Density-matrix bounds for GeH₂⁻ as H1–Ge–H2 bends, (5e, 5o)

The model geometry is C2v, with these bond lengths in Å: each Ge–H 1.63. Angle: H1–Ge–H2 91°. From there the angle H1–Ge–H2 is set to θ = 75°, 90°, 105°, 120°, 135°, 150° and 165°. At each point H is the Coulomb Hamiltonian of 5 electrons in the 5 natural orbitals of a ²B₁ CASSCF/def2-SVP solution, with 15 inner orbitals (8 a₁, 1 a₂, 3 b₁, 3 b₂) kept full. This finite model is defined by its integrals in double precision, and its lower bounds say nothing about the continuum.

Orbitals at 90° (C2v labels; main atomic weights):
1 (a₁): σ(Ge–H); H 1s 51%, Ge 4p 46%
2 (b₂): σ(Ge–H); H 1s 61%, Ge 4p 38%
3 (b₁): Ge 4pπ
4 (b₂): σ*(Ge–H); Ge 4p 57%, H 1s 38%
5 (a₁): σ*(Ge–H); H 1s 42%, Ge 4p 37%

E(θ) is H's lowest doublet eigenvalue, in millihartree (mEh) from −2076.220 hartree. The correlation energy will mean its depth below Φ, the high-spin determinant of these orbitals with most weight in that state. How do the lower bounds hold up along this path, and what do they prove about its shape?

Energy bounds are rounded outwards (lower ones down, upper ones up). The gaps and percentages that follow come from the printed numbers, and are rounded up where marked ≤.

⟨H⟩ is linear in the one- and two-electron density matrices (the moments), so its minimum under conditions that every state obeys is a lower bound, here certified in interval arithmetic. The minimizing moments are called the optimum. With annihilators a, occupations n = a†a and their total N, ⟨B†B⟩ ≥ 0 for any linear combination B of monomials aa (D), a†a† (Q) or a†a (G). For aaa (T1) or a†aa (T2), the three-electron terms cancel in ⟨B†B + BB†⟩ ≥ 0. With S_z = S = 1/2, the sum rules are ⟨X(N↑ − 3)⟩ = ⟨X(N↓ − 2)⟩ = ⟨XS₊⟩ = 0 for X = 1 or a†a.

Full CI gives the trial state Ψ (²B₁), which is numerically exact, so the gaps below are the lower bounds' own slack.
θ | natural occupations | weight of Φ | correlation energy | E ≤
75° | 1.97 1.96 1.00 0.04 0.02 | 0.97 | 32.2 | −23.799
90° | 1.98 1.97 1.00 0.03 0.03 | 0.97 | 30.7 | −30.702
105° | 1.97 1.97 1.00 0.03 0.02 | 0.97 | 30.8 | −27.255
120° | 1.97 1.97 1.00 0.04 0.02 | 0.97 | 32.3 | −14.609
135° | 1.97 1.96 1.00 0.05 0.02 | 0.96 | 35.0 | 6.152
150° | 1.96 1.95 1.00 0.07 0.02 | 0.95 | 39.2 | 33.833
165° | 1.95 1.93 1.00 0.09 0.02 | 0.94 | 45.0 | 66.244

Lower bounds, with each gap as a share of the correlation energy:
θ | DQ | DQG | DQG+T1 | DQG+T1+T2
75° | −35.92 (38%) | −24.420 (1.9%) | −23.823 (0.075%) | −23.800 (≤ 0.0032%)
90° | −40.39 (32%) | −31.123 (1.4%) | −30.711 (0.029%) | −30.703 (≤ 0.0033%)
105° | −38.26 (36%) | −27.727 (1.5%) | −27.266 (0.036%) | −27.256 (≤ 0.0033%)
120° | −25.06 (32%) | −14.994 (1.2%) | −14.623 (0.043%) | −14.610 (≤ 0.0031%)
135° | −2.76 (25%) | 5.810 (0.98%) | 6.127 (0.071%) | 6.151 (≤ 0.0029%)
150° | 26.84 (18%) | 33.420 (1.1%) | 33.793 (0.10%) | 33.832 (≤ 0.0026%)
165° | 58.20 (18%) | 65.612 (1.4%) | 66.176 (0.15%) | 66.242 (≤ 0.0045%)
mean seconds | 0.07 | 0.1 | 0.2 | 0.8

Next is the DQG optimum, uncertified. An eigenvalue is the least value of a condition's mean square over B with coefficients of norm 1 (– if above −10⁻⁵).
θ | DQG gap | largest difference from Ψ's occupations | T1 eigenvalue | T2 eigenvalue | gap closed by T1
75° | 0.621 | 0.0015 | −0.0021 | −0.0036 | 96%
90° | 0.421 | 0.0012 | −0.0016 | −0.0025 | 98%
105° | 0.472 | 0.0017 | −0.0017 | −0.0029 | 98%
120° | 0.385 | 0.0015 | −0.0011 | −0.0021 | 96%
135° | 0.342 | 0.0016 | −0.0011 | −0.0017 | 93%
150° | 0.413 | 0.0026 | −0.0013 | −0.0019 | 90%
165° | 0.632 | 0.0042 | −0.0021 | −0.0024 | 89%

At 90°, Ψ has the leading weights |22100⟩ 0.972, |11111⟩ 0.012, |20120⟩ 0.0051 (digits are occupations of that point's natural orbitals, in order). The DQG optimum violates T1, for example on orbitals 1, 2 [σ(Ge–H)] and 5 [σ*(Ge–H)]. Take B₁ = a₅↑a₂↓a₂↑ and B₂ = a₅↑a₁↓a₁↑ (braces are anticommutators).
rounded mean of | Ψ | DQG
{B₁†, B₁} = n₂↑n₂↓n₅↑ + (1−n₂↑)(1−n₂↓)(1−n₅↑) = 1 − n₂↑ − n₂↓ − n₅↑ + n₂↑n₂↓ + n₂↑n₅↑ + n₂↓n₅↑ | 0.0094 | 0.0114
{B₂†, B₂} = n₁↑n₁↓n₅↑ + (1−n₁↑)(1−n₁↓)(1−n₅↑) | 0.0055 | 0.0038
{B₁†, B₂} = [n₅↑ + (1−n₅↑)]a†₂↑a†₂↓a₁↓a₁↑ = a†₂↑a†₂↓a₁↓a₁↑ | 0.0066 | 0.0076
In the last column the cross term's size exceeds the Cauchy–Schwarz limit √(0.0114×0.0038) = 0.0066. For B = B₁ − 2B₂, ⟨B†B + BB†⟩ = 0.0114 + 4×0.0038 − 4×0.0076 = −0.0038, against 0.0050 in Ψ. Alone, this 2×2 block gives E ≥ −31.102, closing 5.0% of the gap.

That optimum also violates T2, for example on orbitals 1, 2 [σ(Ge–H)] and 4, 5 [σ*(Ge–H)]. Take B₁ = a†₄↓a₅↑a₂↓ and B₂ = a†₅↓a₅↑a₁↓.
rounded mean of | Ψ | DQG
{B₁†, B₁} = n₂↓(1−n₄↓)n₅↑ + (1−n₂↓)n₄↓(1−n₅↑) = n₄↓ − n₂↓n₄↓ + n₂↓n₅↑ − n₄↓n₅↑ | 0.0096 | 0.0114
{B₂†, B₂} = n₁↓n₅↑(1−n₅↓) + (1−n₁↓)(1−n₅↑)n₅↓ | 0.0059 | 0.0035
{B₁†, B₂} = −[n₅↑ + (1−n₅↑)]a†₂↓a†₅↓a₄↓a₁↓ = −a†₂↓a†₅↓a₄↓a₁↓ | 0.0070 | 0.0075
In the last column the cross term's size exceeds the Cauchy–Schwarz limit √(0.0114×0.0035) = 0.0063. For B = B₁ − 2B₂, ⟨B†B + BB†⟩ = 0.0114 + 4×0.0035 − 4×0.0075 = −0.0046, against 0.0052 in Ψ. Alone, this 2×2 block gives E ≥ −31.112, closing 2.6% of the gap.

At 165°, where the DQG gap is largest in mEh, Ψ has the leading weights |22100⟩ 0.936, |20120⟩ 0.019, |11111⟩ 0.017. The DQG optimum violates T2, for example on orbitals 3 [Ge 4pπ] and 4 [σ*(Ge–H)]. For B = a†₄↓a₃↓a₃↑, {B†, B} = n₃↑n₃↓(1−n₄↓) + (1−n₃↑)(1−n₃↓)n₄↓ = n₄↓ + n₃↑n₃↓ − n₃↑n₄↓ − n₃↓n₄↓ has the rounded mean 0.0000 in Ψ, but −0.0011 in that optimum. Alone, this inequality gives E ≥ 65.676, closing 10% of the gap.

That optimum also violates T1, for example on orbitals 2 [σ(Ge–H)] and 3 [Ge 4pπ]. For B = a₃↓a₃↑a₂↑, {B†, B} = n₂↑n₃↑n₃↓ + (1−n₂↑)(1−n₃↑)(1−n₃↓) = 1 − n₂↑ − n₃↑ − n₃↓ + n₂↑n₃↑ + n₂↑n₃↓ + n₃↑n₃↓ has the rounded mean 0.0000 in Ψ, but −0.0010 in that optimum. Alone, this inequality gives E ≥ 65.665, closing 8.4% of the gap.

One point's lower bound and another's upper bound enclose E(165°) − E(90°), which the trial energies put at 96.946.
conditions | at least | at most | width over that
DQG | 65.612 − (−30.702) = 96.314 | 66.244 − (−31.123) = 97.367 | 1.1%
DQG+T1 | 66.176 − (−30.702) = 96.878 | 66.244 − (−30.711) = 96.955 | 0.079%
DQG+T1+T2 | 66.242 − (−30.702) = 96.944 | 66.244 − (−30.703) = 96.947 | 0.0031%
DQG proves that 90° is the lowest of these points in this orbital space, whereas DQ cannot rule out 75° or 105°.